Infinite repulsion and resonating singlets on a graph of seven sites and twelve bonds

N electrons, at most one to a site, have the one-particle Hamiltonian T for each spin. Enclose the lowest eigenvalue E₀ for
  (a) T = (−c₁†c₂ − 4c₂†c₃ − 4c₂†c₄ − 2c₂†c₅ − 2c₂†c₆ + c₂†c₇ − 2c₃†c₄ − 2c₃†c₅ − c₄†c₅ − 4c₄†c₆ + 2c₄†c₇ + 2c₆†c₇ + h.c.) − 10c₂†c₂ − 6c₃†c₃ − 8c₄†c₄ − 6c₆†c₆; N = 6
  (b) T = (−c₁†c₂ − c₂†c₃ − 2c₂†c₄ − c₂†c₅ − c₂†c₆ − c₂†c₇ − c₃†c₄ − c₃†c₅ − c₄†c₅ − c₄†c₆ − c₄†c₇ − c₆†c₇ + h.c.) − 4c₂†c₂ − 2c₄†c₄; N = 6
  (c) T = (−c₁†c₂ − c₂†c₃ − 2c₂†c₄ − c₂†c₅ − c₂†c₆ − c₂†c₇ − c₃†c₄ − c₃†c₅ − c₄†c₅ − c₄†c₆ − c₄†c₇ − c₆†c₇ + h.c.) − 4c₂†c₂ − c₄†c₄ + c₅†c₅; N = 6
  (d) T = (−c₁†c₂ − c₂†c₃ − 2c₂†c₄ − c₂†c₅ − c₂†c₆ − c₂†c₇ − c₃†c₄ − c₃†c₅ − c₄†c₅ − c₄†c₆ − c₄†c₇ − c₆†c₇ + h.c.) + c₁†c₁ − 4c₂†c₂ − c₄†c₄ + c₆†c₆; N = 6

(a) Let P remove double occupancy, so that the Hamiltonian is H = PTP, summed over spins. For b = Σ vᵢcᵢ, the positive operator bPb†, summed over spins, acts as 2Σ vᵢ²(1 − nᵢ) minus the cross terms of b†b (Brandt and Giesekus). With b = c₁ + c₂, 2c₂ + 2c₃ + c₄ + c₅, c₂ + 2c₄ + 2c₆ − c₇, the vᵢ² add to (1, 6, 4, 5, 1, 4, 1), and
  H = Σ bPb† − 44 + 2n₁ + 2n₂ + 2n₃ + 2n₄ + 2n₅ + 2n₆ + 2n₇.
Filling the six sites with the smallest coefficients gives E₀ ≥ −44 + 12 = −32.

Apply every b† of both spins to the vacuum, and then P. Each Pb† annihilates the result, since Pb†P = Pb† and b†² = 0. Up to a common factor, each b†↑b†↓ places one singlet (i,j) = (c†ᵢ↑c†ⱼ↓ + c†ⱼ↑c†ᵢ↓)/√2 with amplitude vᵢvⱼ. Two coverings of the same sites form loops together, and overlap by (−½)^(N/2 − loops). Each row collects the coverings with the same empty sites:
empty sites | state | squared norm
3 | −2(1,2)(4,5)(6,7) | 4
4 | −4(1,2)(3,5)(6,7) | 16
5 | −4(1,2)(3,4)(6,7) | 16
6 | −4(1,2)(3,5)(4,7) | 16
7 | 8(1,2)(3,5)(4,6) | 64
This state is not zero, the squares vanish on it, and it leaves only the costliest sites empty. The bounds meet, so E₀ = −32.

(b) With b = c₁ + c₂, c₂ + c₃ + c₄ + c₅, c₂ + c₄ + c₆ + c₇, the vᵢ² add to (1, 3, 1, 2, 1, 1, 1), and
  H = Σ bPb† − 20 + 2n₁ + 2n₂ + 2n₃ + 2n₄ + 2n₅ + 2n₆ + 2n₇.
Filling the six sites with the smallest coefficients gives E₀ ≥ −20 + 12 = −8.

The projected product has the parts
empty sites | state | squared norm
3 | (1,2)(4,5)(6,7) | 1
4 | (1,2)(3,5)(6,7) | 1
5 | (1,2)(3,4)(6,7) | 1
6 | (1,2)(3,5)(4,7) | 1
7 | (1,2)(3,5)(4,6) | 1
This state is not zero, the squares vanish on it, and it leaves only the costliest sites empty. The bounds meet, so E₀ = −8.

(c) With b = c₁ + c₂, c₂ + c₃ + c₄ + c₅, c₂ + c₄ + c₆ + c₇, the vᵢ² add to (1, 3, 1, 2, 1, 1, 1), and
  H = Σ bPb† − 20 + 2n₁ + 2n₂ + 2n₃ + 3n₄ + 3n₅ + 2n₆ + 2n₇.
Filling the six sites with the smallest coefficients gives E₀ ≥ −20 + 13 = −7.

The projected product has the parts
empty sites | state | squared norm
3 | (1,2)(4,5)(6,7) | 1
4 | (1,2)(3,5)(6,7) | 1
5 | (1,2)(3,4)(6,7) | 1
6 | (1,2)(3,5)(4,7) | 1
7 | (1,2)(3,5)(4,6) | 1
The squares vanish on this state. Its energy is the rest of H with every nᵢ = 1, less the empty sites' coefficients averaged by these norms: ⟨H⟩ = −4 − (3·2 + 2·3)/5 = −32/5 = −6.4.

Hence −7 ≤ E₀ ≤ −6.4, a gap of 43% of the trial energy's depth below the best single configuration (at −5). Numerically (uncertified) E₀ ≈ −6.5236, so the lower bound has 79% of the slack.

(d) With b = c₁ + c₂, c₂ + c₃ + c₄ + c₅, c₂ + c₄ + c₆ + c₇, the vᵢ² add to (1, 3, 1, 2, 1, 1, 1), and
  H = Σ bPb† − 20 + 3n₁ + 2n₂ + 2n₃ + 3n₄ + 2n₅ + 3n₆ + 2n₇.
Filling the six sites with the smallest coefficients gives E₀ ≥ −20 + 14 = −6.

The projected product has the parts
empty sites | state | squared norm
3 | (1,2)(4,5)(6,7) | 1
4 | (1,2)(3,5)(6,7) | 1
5 | (1,2)(3,4)(6,7) | 1
6 | (1,2)(3,5)(4,7) | 1
7 | (1,2)(3,5)(4,6) | 1
So ⟨H⟩ = −3 − (3·2 + 2·3)/5 = −27/5 = −5.4.

Hence −6 ≤ E₀ ≤ −5.4, a gap of 43% of the trial energy's depth below the best single configuration (at −4). Numerically E₀ ≈ −5.5267, so the lower bound has 79% of the slack.